Bounding an observable with 2-RDM conditions: 8 electrons in 6 orbitals of carbon suboxide with its C3–C4 bond stretched to 1.45 Å

Carbon suboxide (C₃O₂, SMILES O=C=C=C=O, with its heavy atoms numbered from the left), with its C3–C4 bond stretched from 1.27 to 1.45 Å. It lies along z. Bond lengths in Å: C2–C3 1.27; C4–O5 1.16. We keep 8 electrons in 6 localized RHF/6-31G orbitals, and freeze the other 26. Filled in the mean field: 1 = πx(C4–O5), 2 = πy(C4–O5), 3 = πx(C2–C3–C4), 4 = πy(C2–C3–C4). Empty: 5 = πx*(C3–C4–O5), 6 = πy*(C3–C4–O5).

H = Σ h_pq E_pq + ½ Σ (pq|rs)(E_pq E_rs − δ_qr E_ps), where E_pq = a_p†a_q + b_p†b_q, and a and b annihilate up and down electrons. Our bounds are for this finite model, defined by these rounded integrals, with h_pq = h_qp, (pq|rs) = (qp|rs) = (rs|pq) and all others zero. Repulsion integrals under 4 were replaced by their mean field. All energies are in millihartree.
h11 = −3349, h22 = −3349, h33 = −2629, h44 = −2629, h55 = −2785, h66 = −2785, h13 = −107, h15 = −148, h24 = −107, h26 = −148, h35 = 115, h46 = 115
(11|11) = 643, (11|22) = 587, (11|33) = 231, (11|44) = 227, (11|55) = 478, (11|66) = 449, (22|22) = 643, (22|33) = 227, (22|44) = 231, (22|55) = 449, (22|66) = 478, (33|33) = 448, (33|44) = 413, (33|55) = 336, (33|66) = 320, (44|44) = 448, (44|55) = 320, (44|66) = 336, (55|55) = 518, (55|66) = 478, (66|66) = 518
(12|12) = 28, (13|13) = 12, (15|15) = 127, (16|16) = 12, (24|24) = 12, (25|25) = 12, (26|26) = 127, (34|34) = 18, (35|35) = 66, (36|36) = 6, (45|45) = 6, (46|46) = 66, (56|56) = 20
(11|13) = 17, (11|15) = 128, (11|24) = 16, (11|26) = 110, (11|35) = −75, (11|46) = −68, (22|13) = 16, (22|15) = 110, (22|24) = 17, (22|26) = 128, (22|35) = −68, (22|46) = −75, (33|13) = −9, (33|15) = −57, (33|24) = −7, (33|26) = −51, (33|35) = 58, (33|46) = 48, (44|13) = −7, (44|15) = −51, (44|24) = −9, (44|26) = −57, (44|35) = 48, (44|46) = 58, (55|13) = 34, (55|15) = −21, (55|24) = 29, (55|26) = −14, (55|35) = −67, (55|46) = −57, (66|13) = 29, (66|15) = −14, (66|24) = 34, (66|26) = −21, (66|35) = −57, (66|46) = −67
(12|16) = 9, (12|25) = 9, (12|56) = 15, (13|15) = −20, (13|24) = 10, (13|26) = −15, (13|35) = −24, (13|46) = −20, (15|24) = −15, (15|26) = 103, (15|35) = 6, (16|25) = 12, (24|26) = −20, (24|35) = −20, (24|46) = −24, (26|46) = 6, (34|36) = 5, (34|45) = 5, (34|56) = 8, (35|46) = 54, (36|45) = 6, (36|56) = −5, (45|56) = −5

We want two-sided bounds on A = n5, the number of electrons in πx*(C3–C4–O5), in the lowest singlet. Which conditions matter for it? The variational 2-RDM (two-electron reduced density matrix) lower bound, or bootstrap, is a semidefinite program. Its unknowns are the one- and two-body moments (expectation values), and it minimizes ⟨H⟩ under conditions that the true state meets. The moments that it finds, the minimizer, need not be those of any state. They can be taken real, and averaged over spin rotations and the changes of orbitals' signs that leave H unchanged. We start with the sum rules ⟨N⟩ = 8, ⟨E_pq N⟩ = 8⟨E_pq⟩ and ⟨S²⟩ = 0, and with ⟨O†O⟩ ≥ 0 for every O that removes two electrons (the P condition), adds two (Q) or moves one (G). To bound A, we minimize ⟨A⟩ or ⟨−A⟩ instead, with the ceiling ⟨H⟩ ≤ −14276.18, which is just above the energy of the trial state. At each step we try further conditions, going on to larger ones, up to a limit, if none gains much. We shortlist them by their results, and from that list keep the cheapest that narrows the range at least two thirds as much as the best. Tables also give the gain in the energy bound.

For orbital 1, say, α1 = a1†a1, β1 = b1†b1, α1′ = 1 − α1, n1 = E11, m1 = 2 − n1, S1 is its spin, and z1 and s1 project on zero and single occupation. A configuration lists the number of electrons in each orbital. We compare with a trial state, here the lowest singlet eigenvector, at −14276.182. Its main configurations, with their weights rounded down, are 222200 93.9%, 112211 1.8%, 022220 0.89%, 202202 0.89%, 221111 0.88%, 220220 0.35%. Numbers are computed in floating point unless they are called proved. Proved bounds are rounded outwards. Unproved energies and gains can be off by 1 in their last digit, as we round them so that they add up. Working uses the printed numbers, an expectation value given without working uses the unrounded moments, and a 0 may be a small number rounded.

The trial state has ⟨A⟩ = 0.0613. Adding λA to H, made Hermitian, would change its energy by λ⟨A⟩ − ½χλ² to second order, with χ = 0.178 per hartree. So actual states with a small extra energy g can shift ⟨A⟩ by about √(2χg). P, Q and G bound the energy by −14278.416, which is g = 2.236 below the ceiling, and that suggests a range of ±0.0282. Diagonalizing H + λA for all λ shows that actual singlet states within that g shift it by −0.0245 and +0.0322 at most.

Step 1. The range is 0.0395 to 0.1000, a width of 0.0605. We always look at the end that is further from the trial state's value. Here that is the upper end, the minimizer of ⟨−A⟩. We show a few of the moments, rounded, in units of 10⁻⁴. We mostly pick ones that differ a lot from the trial state's, or that A or a test below depends on.
moment | meaning | trial state | minimizer
m1 | holes in πx(C4–O5) | 418 | 641
n5 | electrons in πx*(C3–C4–O5) | 613 | 1000
z2 | πy(C4–O5) empty | 103 | 125
m1n5 | holes in πx(C4–O5) times electrons in πx*(C3–C4–O5) | 623 | 1044
S2·S6 | spin correlation of πy(C4–O5) and πy*(C3–C4–O5) | −151 | −177
E53 | an electron from πx(C2–C3–C4) to πx*(C3–C4–O5) | −264 | −479
E51² | a pair from πx(C4–O5) to πx*(C3–C4–O5) | −1843 | −2494
Against the trial state, the minimizer changes the terms of H that move no electrons by +29.45. Among the others, it saves most on moving a pair from πx(C4–O5) to πx*(C3–C4–O5) (−8.27), then two electrons from πx(C4–O5) and πy(C4–O5) to πx*(C3–C4–O5) and πy*(C3–C4–O5) (−5.22), then an electron from πx(C4–O5) to πx*(C3–C4–O5) (−3.24).

In the first two steps we search separately for broken equations ⟨[H, E_pq]⟩ = 0, and may reserve a numbered test for one of them, even if other kinds of test promise more. To find the other numbered tests, we scan thousands of simple inequalities at the minimizer, and pick a few that it breaks, favouring short ones with a large estimated gain.

(1) An eigenstate's energy doesn't change to first order when πx(C2–C3–C4) is rotated into πx*(C3–C4–O5), so ⟨[H, E53]⟩ = 0. We write out the commutator's largest terms, with the moments as plain numbers, and add the others last.
⟨[H, E53]⟩ = ⟨501 E53 − 105 E53E64 − 125 E53² + 130 m1 − 109 n6 − 65 m1n5 + 136 m2 + …⟩ = 501(−0.0479) − 105(−0.2079) − 125(−0.1601) + 130(0.0641) − 109(0.0745) − 65(0.1044) + 136(0.0494) + (−23.61) ≈ −5.62, which is impossible.

(2) W = 5 S2·S6 − 3 S2·S5 vanishes unless πy(C4–O5) has an unpaired electron. If only orbital 6 has one too, W ≥ −15/4, and if only 5 has, W ≥ −¾. If both have, W is ½ in the quartet and −4 or 3 in the doublets. So W ≥ −4 s2.
⟨4 s2 + 5 S2·S6 − 3 S2·S5⟩ = 4(244) + 5(−177) − 3(54) = −71, which is impossible. The trial state gives 23.

Erdahl's T2 condition is ⟨O†O + OO†⟩ ≥ 0 for any sum O of products of a creator followed by two annihilators. The three-body terms cancel.
(3) This tests the spins and occupations of πx(C4–O5), πy(C4–O5) and πy*(C3–C4–O5) with the T2 operators u = b2†a2a6, v = b1†a1a6 and w = b2†a2a4, writing (u,v) for ⟨u†v + vu†⟩.
(u,u) = ⟨α2β2′α6 + α2′β2α6′⟩ = ⟨α2′ − α2′β2′ − α2′α6 + β2′α6⟩ = 247 − 125 − 247 + 129 = 4
(v,v) = ⟨α1β1′α6 + α1′β1α6′⟩ = ⟨α1′ − α1′β1′ − α1′α6 + β1′α6⟩ = 320 − 194 − 69 + 103 = 160
(w,w) = ⟨α2β2′α4 + α2′β2α4′⟩ = ⟨β2′ − α2′β2′ + α2′α4′ − β2′α4′⟩ = 247 − 125 + 13 − 9 = 126
(u,v) = ⟨−a1†b2†b1a2⟩ = −38
(u,w) = ⟨−a6†a4α2′ + a6†a4β2′⟩ = −(−1) + (−10) = −9
(v,w) = 0
For O = 13u + 3v + w, (O,O) = 169(4) + 9(160) + 126 + 78(−38) + 26(−9) + 6(0) = −956, which is impossible. The trial state gives 481.

T1 is like T2, but for products of three annihilators. Braces limit O to some orbitals. Three sets in braces give the orbitals for each of O's three factors. Doublet or quartet limits O to that spin. We can ask that a few orbitals have a positive reduced density matrix, with only the electron numbers and spins that the other orbitals can complete. Its higher moments are new unknowns, shared with any other condition on those orbitals. The Brillouin conditions are ⟨[H, E_pq]⟩ = 0, which holds in any eigenstate.
A condition's cost is its number of Lagrange multipliers: one for an equation or inequality, and r(r + 1)/2 for each spin block with r rows, which makes 2034 for P, Q and G.
To search for good orbitals for a type of condition, we estimate the gains of many choices for the end that we look at, solve with up to three of the most promising, and list the best for that end. Other candidates may just take the orbitals of a numbered test. In all we solve with 19 conditions, and list 10. From a long list like this one we also drop some at random, but never the best of all for that end.
condition | cost | energy gain | least ⟨A⟩ | greatest ⟨A⟩ | width
(3) alone | 1 | 0.026 | 0.0396 | 0.0996 | 0.0600
(1) alone | 1 | 0.000 | 0.0396 | 0.0998 | 0.0602
(3) with any coefficients | 6 | 0.026 | 0.0396 | 0.0996 | 0.0600
Brillouin conditions | 15 | 0.000 | 0.0396 | 0.0997 | 0.0601
density matrix of {1,2,6} | 91 | 0.188 | 0.0402 | 0.0977 | 0.0575
(2) for every choice of orbitals | 120 | 0.058 | 0.0398 | 0.0995 | 0.0597
T1 on {1,2,4,6} | 220 | 0.003 | 0.0395 | 0.0999 | 0.0604
T2 on {1,2}†{5,6}{1,2,6} | 308 | 0.220 | 0.0405 | 0.0982 | 0.0577
density matrix of {1,2,5,6} | 507 | 0.881 | 0.0441 | 0.0896 | 0.0455
quartet T2 on {1,2,3,4}†{2,5,6}{1,4,5,6} | 666 | 0.387 | 0.0411 | 0.0960 | 0.0549
The Brillouin conditions close 0% of the energy gap, and 1% of the range. We keep the density matrix of {1,2,5,6}.

Step 2. We look at the upper end, the minimizer of ⟨−A⟩.
moment | meaning | trial state | minimizer
m1 | holes in πx(C4–O5) | 418 | 582
n5 | electrons in πx*(C3–C4–O5) | 613 | 896
z3 | πx(C2–C3–C4) empty | 43 | 79
m1n5 | holes in πx(C4–O5) times electrons in πx*(C3–C4–O5) | 623 | 900
E51² | a pair from πx(C4–O5) to πx*(C3–C4–O5) | −1843 | −2251

(4) This tests the spins and occupations of πx(C4–O5), πx(C2–C3–C4) and πx*(C3–C4–O5) with the T2 operators u = b3†a3a5, v = b1†a1a5 and w = b6†a5a6.
(u,u) = ⟨α3β3′α5 + α3′β3α5′⟩ = ⟨α3′ − α3′β3′ − α3′α5 + β3′α5⟩ = 155 − 79 − 155 + 82 = 3
(v,v) = ⟨α1β1′α5 + α1′β1α5′⟩ = ⟨α1′ − α1′β1′ − α1′α5 + β1′α5⟩ = 291 − 157 − 287 + 163 = 10
(w,w) = ⟨α5α6β6′ + α5′α6′β6⟩ = ⟨β6 + α5α6 − α5β6 − α6β6⟩ = 361 + 107 − 152 − 157 = 159
(u,v) = ⟨−a1†b3†b1a3⟩ = −5
(u,w) = ⟨a3†b6†b3a6⟩ = −13
(v,w) = ⟨a1†b6†b1a6⟩ = −20
For O = 5u + 4v + w, (O,O) = 25(3) + 16(10) + 159 + 40(−5) + 10(−13) + 8(−20) = −96, which is impossible. The trial state gives 29.5.

(5) X = α5 + β5 − α1′ − α3′ takes integer values, so X(X − 1) ≥ 0.
⟨½X(X − 1)⟩ = ⟨α1′ + α3′ + α1′α3′ − α1′α5 − α1′β5 − α3′α5 − α3′β5 + α5β5⟩ = 291 + 155 + 0 − 287 − 163 − 155 − 82 + 238 = −3, which is impossible. The trial state gives 2.5.

We solve with 33 conditions, and list 10.
condition | cost | energy gain | least ⟨A⟩ | greatest ⟨A⟩ | width
(4) alone | 1 | 0.022 | 0.0442 | 0.0894 | 0.0452
(5) alone | 1 | 0.004 | 0.0441 | 0.0896 | 0.0455
(4) with any coefficients | 6 | 0.026 | 0.0442 | 0.0894 | 0.0452
Brillouin conditions | 15 | 0.130 | 0.0449 | 0.0881 | 0.0432
density matrix of {2,4,6} | 91 | 0.048 | 0.0443 | 0.0890 | 0.0447
T2 on {3,5}†{3,5}{4,6} | 172 | 0.029 | 0.0442 | 0.0893 | 0.0451
T1 on {1,2,4,6} | 220 | 0.005 | 0.0441 | 0.0895 | 0.0454
density matrix of {2,4,5,6} | 507 | 0.201 | 0.0451 | 0.0870 | 0.0419
all of T1 | 2695 | 0.117 | 0.0447 | 0.0881 | 0.0434
quartet T2 | 4095 | 0.427 | 0.0466 | 0.0842 | 0.0376
We keep quartet T2.

Step 3. We look at the upper end, the minimizer of ⟨−A⟩.
moment | meaning | trial state | minimizer
m1 | holes in πx(C4–O5) | 418 | 553
m3 | holes in πx(C2–C3–C4) | 195 | 286
n5 | electrons in πx*(C3–C4–O5) | 613 | 842
E51² | a pair from πx(C4–O5) to πx*(C3–C4–O5) | −1843 | −2193
E51E62 | electrons from πx(C4–O5) to πx*(C3–C4–O5) and from πy(C4–O5) to πy*(C3–C4–O5) | −2569 | −2763

T2′ extends T2 by letting each of its two squares add its own single annihilators, on any of the same orbitals, to O.
We solve with 23 conditions, and list 10.
condition | cost | energy gain | least ⟨A⟩ | greatest ⟨A⟩ | width
Brillouin conditions | 15 | 0.172 | 0.0479 | 0.0819 | 0.0340
quartet T2 on {1,2,3} | 45 | 0.000 | 0.0466 | 0.0842 | 0.0376
density matrices of {1,2,3}, {1,2,4} and {1,3,4} | 273 | 0.000 | 0.0466 | 0.0842 | 0.0376
density matrices of {1,2,3}, {1,2,4}, {1,3,4} and {1,3,5} | 364 | 0.000 | 0.0466 | 0.0842 | 0.0376
quartet T2 on {1,2,3,4,5} | 1275 | 0.000 | 0.0466 | 0.0842 | 0.0376
all of T1 | 2695 | 0.003 | 0.0466 | 0.0841 | 0.0375
T2′ on {1,2,3,4} | 2928 | 0.000 | 0.0466 | 0.0842 | 0.0376
T2′ on {1,2,3,4,6}†{4,6}{1,2,5,6} | 4458 | 0.104 | 0.0472 | 0.0826 | 0.0354
T2′ on {1,2,3,4,5}†{1,5,6}{1,2,4,5,6} | 7938 | 0.425 | 0.0498 | 0.0776 | 0.0278
T2′ on {1,2,3,5,6} | 10455 | 0.259 | 0.0482 | 0.0798 | 0.0316
We keep T2′ on {1,2,3,4,5}†{1,5,6}{1,2,4,5,6}.

Step 4. We look at the upper end, the minimizer of ⟨−A⟩.
moment | meaning | trial state | minimizer
m1 | holes in πx(C4–O5) | 418 | 511
m3 | holes in πx(C2–C3–C4) | 195 | 260
n5 | electrons in πx*(C3–C4–O5) | 613 | 776
E51² | a pair from πx(C4–O5) to πx*(C3–C4–O5) | −1843 | −2086
E51E62 | electrons from πx(C4–O5) to πx*(C3–C4–O5) and from πy(C4–O5) to πy*(C3–C4–O5) | −2569 | −2692

A triangle inequality says that the probabilities of an occupation pattern on three spin orbitals and of its opposite have a nonnegative sum. The stability condition is ⟨[O†, [H, O]]⟩ ≥ 0 for every combination O of the E_pq, which keeps N and S and so can't lower the energy.
We solve with 30 conditions, and list 10.
condition | cost | energy gain | least ⟨A⟩ | greatest ⟨A⟩ | width
Brillouin conditions | 15 | 0.031 | 0.0502 | 0.0769 | 0.0267
quartet T2 on {1,2,3} | 45 | 0.000 | 0.0498 | 0.0776 | 0.0278
quartet T2 on {1,2,3,4} | 300 | 0.000 | 0.0498 | 0.0776 | 0.0278
density matrices of {1,2,3}, {1,2,4}, {1,3,4} and {1,3,5} | 364 | 0.000 | 0.0498 | 0.0776 | 0.0278
all triangle inequalities | 440 | 0.000 | 0.0498 | 0.0776 | 0.0278
density matrix of {1,2,3,5} | 507 | 0.043 | 0.0501 | 0.0765 | 0.0264
stability condition | 666 | 0.000 | 0.0498 | 0.0776 | 0.0278
T1 on {1,2,3,4,5} | 875 | 0.000 | 0.0498 | 0.0776 | 0.0278
density matrices of {1,2,3,4} and {1,2,3,5} | 1014 | 0.043 | 0.0501 | 0.0765 | 0.0264
T2′ on {1,2,3,5,6} | 10455 | 0.071 | 0.0506 | 0.0759 | 0.0253
We keep T2′ on {1,2,3,5,6}.

In one more step we solve with 17 conditions, but the one that we would keep narrows the range by only 2%. We stop without it.

For comparison, we add whole conditions to P, Q and G in place of ours.
condition | cost | energy gap | width | width with the Brillouin conditions too
all of T1 | 2695 | 1.855 | 0.0544 | 0.0540
all of T2′ | 30201 | 0.110 | 0.0127 | 0.0126

For the conditions that we kept, the Lagrange multipliers write A and −A as constants plus terms with nonnegative expectation values (sum-of-squares certificates, too long to print). Rounding them and the trial state, checking in exact arithmetic and rounding the result outwards proves 0.0505 ≤ ⟨A⟩ ≤ 0.0759.